Is there a complete gap above band 1 of a body-centred tetragonal lattice with space group I4̄2m?

An atom in the infinite continuum has H = −∇² + V with

V = −1.5 (cos x cos z + cos y cos z) − sin x sin y sin 2z.

The coordinates are the phases bᵢ·r of the conventional cell's reciprocal basis, so ∇² = ∂x² + ∂y² + 0.75∂z², with energies in units of ħ²b₁²/2m. Reciprocal vectors G = (h, j, l) have integer entries with h + j + l even, and |G|² = h² + j² + 0.75l². Bound Δ = min E₂(k) − max E₁(k), over the whole Brillouin zone of the primitive cell.

Bounds are rounded outwards (lower ones down, upper ones up), and squared distances are rounded up. Percentages and bounds on Δ come from the printed numbers, unless marked “before rounding” or “by slope”.

Term by term V ≥ −(1.5×2 + 1×1) = −4, and subdividing the cell proves V ≥ v = −3.01. Treated as separate oscillators (uncertified), the wells give Δ ≈ 1.7.

well at (in units of π) | per primitive cell | V | curvatures κ | quanta √(2κ) | lowest level
(0, 0, 0) | 1 | −3.00 | 1.50, 1.50, 2.25 | 1.73, 1.73, 2.12 | −0.21

Symmetry and time reversal leave 1/16 of the zone, a polyhedron with corners Γ = (0, 0, 0), (1/2, 1/2, 0), (1/2, 1/2, 1/2), (0, 0, 1), (7/8, 0, 0), (1/8, 0, 1), (7/8, 1/8, 0) and (1/8, 1/8, 1), where |k|² ≤ 25/32. Plane waves up to a cutoff give upper bounds. On the rest H(k) ≥ d(G) = (|G| − |k|max)² − 3.01. If every d exceeds 1, subtracting Σ V|G⟩⟨G|V/(d − 1) over them (Schur) gives a lower matrix, whose levels below 1 are lower bounds at every k. Where a coarse search puts the edges, the two matrices give:

G² up to | waves | least d | E₁ at (0, 0, 1) | E₂ at (1/2, 1/2, 0)
5 | 27 | (√5.75 − 0.884)² − 3.01 ≈ −0.7 | ≤ −0.454, no lower bound | ≤ 0.379, no lower bound
8 | 63 | (√9.75 − 0.884)² − 3.01 ≈ 2.0 | [−0.563, −0.535] | [0.220, 0.253]
14 | 145 | (√15.75 − 0.884)² − 3.01 ≈ 6.5 | [−0.5440, −0.5429] | [0.24495, 0.24551]

With 145 waves, the symmetry points and corners show that Δ ≤ 0.246 + 0.544 = 0.79:

k | levels for V = 0 | E₁ | E₂
Γ | 0, 7/4 (×8) | [−0.703, −0.702] | [0.853, 0.854]
(1/2, 0, 1/2) | 7/16 (×2) | [−0.601, −0.600] | [0.325, 0.327]
(1/2, 1/2, 0) | 1/2 (×2) | [−0.577, −0.576] | [0.244, 0.246]
(1/2, 1/2, 1/2) | 11/16 (×4) | [−0.575, −0.573] | [0.402, 0.404]
(0, 0, 1) | 3/4 (×2) | [−0.544, −0.542] | [0.520, 0.522]
(7/8, 0, 0) | 0.77 (×3) | [−0.547, −0.545] | [0.512, 0.514]
(7/8, 1/8, 0) | 25/32 (×4) | [−0.549, −0.548] | [0.475, 0.477]

In between, use that H(k) − |k|² is affine in k. Cut the domain into five cells and freeze the lowest state of each centre. Its energy is at least E₁ and convex in k, so the corners prove E₁ ≤ −0.213:

corners | top Ritz value there
Γ, (0, 0, 1), (1/8, 0, 1), (1/8, 1/8, 1) | −0.287, −0.469, −0.470, −0.462
Γ, (1/2, 1/2, 0), (1/2, 1/2, 1/2), (7/8, 1/8, 0) | −0.402, −0.505, −0.404, −0.336
Γ, (1/2, 1/2, 1/2), (1/8, 0, 1), (1/8, 1/8, 1) | −0.363, −0.363, −0.396, −0.416
Γ, (1/2, 1/2, 1/2), (7/8, 0, 0), (1/8, 0, 1) | −0.453, −0.388, −0.213, −0.227
Γ, (1/2, 1/2, 1/2), (7/8, 0, 0), (7/8, 1/8, 0) | −0.350, −0.355, −0.398, −0.415

For E₂, cut the domain afresh, and in each cell add to the lower matrix a large multiple of the projector on the centre's lowest state. That has rank one, so the least eigenvalue μ is still at most E₂. For any point c, μ − |k − c|² is concave in k, so its least value at the corners bounds the whole cell. With rounded entries this gives E₂ ≥ −0.054:

corners | μ there | c | squared distance to c | least difference
Γ, (0, 0, 1), (1/8, 0, 1), (1/8, 1/8, 1) | 0.760, 0.456, 0.463, 0.468 | (0.04, 0.04, 0.7) | 0.371, 0.071, 0.077, 0.082 | 0.385
Γ, (1/2, 1/2, 0), (1/2, 1/2, 1/2), (7/8, 1/8, 0) | 0.609, 0.199, 0.328, 0.348 | (0.54, 0.37, 0.08) | 0.434, 0.024, 0.151, 0.178 | 0.170
Γ, (1/2, 1/2, 1/2), (1/8, 0, 1), (1/8, 1/8, 1) | 0.726, 0.246, 0.411, 0.435 | (0.36, 0.31, 0.66) | 0.553, 0.075, 0.239, 0.177 | 0.171
Γ, (1/2, 1/2, 1/2), (7/8, 0, 0), (1/8, 0, 1) | 0.702, 0.251, 0.253, 0.305 | (0.51, 0, 0.48) | 0.433, 0.251, 0.307, 0.352 | −0.054
Γ, (1/2, 1/2, 1/2), (7/8, 0, 0), (7/8, 1/8, 0) | 0.567, 0.293, 0.385, 0.385 | (0.54, 0.24, 0.24) | 0.393, 0.120, 0.214, 0.169 | 0.171

Conversely, E₁ ≥ −0.5440 at (0, 0, 1) and E₂ ≤ 0.24551 at (1/2, 1/2, 0), so Δ ≤ 0.78951. The slack is the distance to that, as a share of its size. Now bisect the worst cell repeatedly, each half keeping its parent's bound if that is better. Here the corner values and distances aren't rounded. For comparison, the last column uses only that √(E + 3.01) has slope at most 1 in k, with at least as many cells.

cells | max E₁ ≤ | min E₂ ≥ | Δ ≥ | slack | time | Δ ≥, by slope
5 + 5 | −0.213 | −0.050 | 0.163 | 79% | 0.2 s | −3.395
8 + 8 | −0.323 | 0.164 | 0.487 | 38% | 0.4 s | −3.013
40 + 40 | −0.439 | 0.224 | 0.663 | 16% | 2.7 s | −1.366
200 + 200 | −0.529 | 0.244 | 0.773 | 2.1% | 14 s | −0.340
800 + 200 | −0.5428 | 0.2449 | 0.7877 | 0.23% | 22 s | 0.183

So 0.7877 ≤ Δ ≤ 0.78951, and the gap is complete. Before rounding, the cutoff's uncertainty in the two levels behind the upper bound makes up nearly all of this interval. Discarding the cells whose bounds rule them out puts the minimum within 0.078 of (1/2, 1/2, 0), up to symmetry. The oscillator estimate is about 2.2 times the gap.

The same proof at other depths gives:

V scaled by | max E₁ | min E₂ | Δ
0.25 | [0.560, 0.571] | [0.479, 0.486] | [−0.092, −0.074]
0.5 | [0.237, 0.247] | [0.438, 0.442] | [0.191, 0.205]
0.75 | [−0.135, −0.124] | [0.359, 0.363] | [0.483, 0.498]
1 | [−0.5440, −0.5428] | [0.2449, 0.24551] | [0.7877, 0.78951]

The gap opens between 0.25 and 0.5 times this depth.